Nine quantum particles joined as a tree with four leaves: bounds from springs

Nine distinguishable particles of mass 1 move in the three-dimensional continuum at zero total momentum. They are bonded along 12, 13, 25, 28, 29, 34, 56, 67, and H = Σpᵢ²/2mᵢ + Σ_bonds v(r), with ħ = 1. Bound the ground-state energy E for v = −1/r and v = r.

Bounds are rounded outwards (lower ones down, upper ones up), and the constants in their formulas in the safe direction. Percentages come from the printed numbers.

If the kinetic energy is at least Σap², with each p conjugate to its bond, then E is at least the sum of the lowest levels e(a) of ap² + v. The naive split divides each particle's 1/2m equally among its bonds. Any springs kr²/2 on the bonds give a split that wastes nothing: if their ground state has ⟨r²⟩ = (3/2)D on a bond, then a = kD²/2 and p = Σₗ⟨rₗ·r⟩pₗ/⟨r²⟩ (optimized Hall–Post). In the tables D, a and e are rounded down in turn, and sums count each bond of a row. For k = 1 the normal modes' z = ω² solve (z − 1)(z − 3)(z³ − 5z² + 6z − 1)(z³ − 7z² + 10z − 3) = 0, and are 0.198, 0.412, 1, 1.41, 1.55, 3, 3.25, 5.18, so Σω = ΣD ≈ 10.33.
bonds | naive a | D | a
12, 25 | 1/4 + 1/8 = 3/8 | 1.217413 | 0.741047
13, 56 | 1/4 + 1/4 = 1/2 | 1.287043 | 0.828239
28, 29 | 1/8 + 1/2 = 5/8 | 1.303242 | 0.849219
34, 67 | 1/4 + 1/2 = 3/4 | 1.357257 | 0.921073

For v = −1/r, scaling gives e(a) = −0.25/a. The best springs obey k ∝ 1/D^(3/2), solved by iteration (0.09 s) and rounded.
bond | naive e | e at k = 1 | tuned k | D | a | e
12 (×2) | −0.6667 | −0.3374 | 1 | 1.2372 | 0.7653 | −0.3267
13 (×2) | −0.5000 | −0.3019 | 0.79 | 1.4458 | 0.8256 | −0.3029
28 (×2) | −0.4000 | −0.2944 | 0.76 | 1.4842 | 0.8370 | −0.2987
34 (×2) | −0.3334 | −0.2715 | 0.6 | 1.7385 | 0.9067 | −0.2758
Summing over bonds gives E ≥ −3.8002 (naive), −2.4104 (k = 1) and −2.4082 (tuned k). Parabolas α + 0.0246 kr²/2 that touch v lie above it, so envelope theory gives Σα + (3/2)Σω ≤ −3.2111 + 13.6519 × √0.0246, and E ≤ −1.0698. A Gaussian with variances sD has ⟨H⟩ ≤ 3.4130/s − 5.2818/√s, so E ≤ −2.0434 at s = 1.67. Write it as exp(−ρ²/4s). Any function of this hyperradius ρ sees at most −0.56884∇² − 25.056/ρ in 24 dimensions, the operator that reproduces those terms, so E ≤ −2.0863. On a tree, a product of two-body ground states has no cross terms, so E ≤ 8 e(1) ≤ −2.0000.
Thus −2.4082 ≤ E ≤ −2.0863. Relative to the best upper bound, the three splits fall short by 82%, 16% and 15%, and the envelope misses by 49%. Tuning the springs closes under 1% of the gap left at k = 1.

For v = r, scaling gives e(a) ≥ 2.3381 a^(1/3). The best springs obey k ∝ 1/√D, solved by iteration (0.08 s) and rounded.
bond | naive e | e at k = 1 | tuned k | D | a | e
12 (×2) | 1.686 | 2.11581 | 1 | 1.220256 | 0.744512 | 2.11911
13 (×2) | 1.855 | 2.19574 | 0.97 | 1.306783 | 0.828225 | 2.19573
28 (×2) | 1.999 | 2.21412 | 0.96 | 1.328727 | 0.847447 | 2.21258
34 (×2) | 2.124 | 2.27489 | 0.93 | 1.405841 | 0.919020 | 2.27320
Summing over bonds gives E ≥ 15.328 (naive), 17.60112 (k = 1) and 17.60124 (tuned k). Parabolas α + 0.667 kr²/2 that touch v lie above it, so envelope theory gives Σα + (3/2)Σω ≤ 6.219 + 15.213 × √0.667, and E ≤ 18.644. A Gaussian with variances sD has ⟨H⟩ ≤ 3.8032/s + 14.637 √s, so E ≤ 17.652 at s = 0.646. Functions of its hyperradius see at most −0.63387∇² + 3.0191 ρ in 24 dimensions, so E ≤ 17.644. On a tree, a product of two-body ground states has no cross terms, so E ≤ 8 e(1) ≤ 18.705, as e(1) ≤ 2.33811.
Thus 17.60124 ≤ E ≤ 17.644. Relative to the best upper bound, the three splits fall short by 13%, 0.24% and 0.24%, and the envelope misses by 5.7%. Tuning the springs closes under 1% of the gap left at k = 1.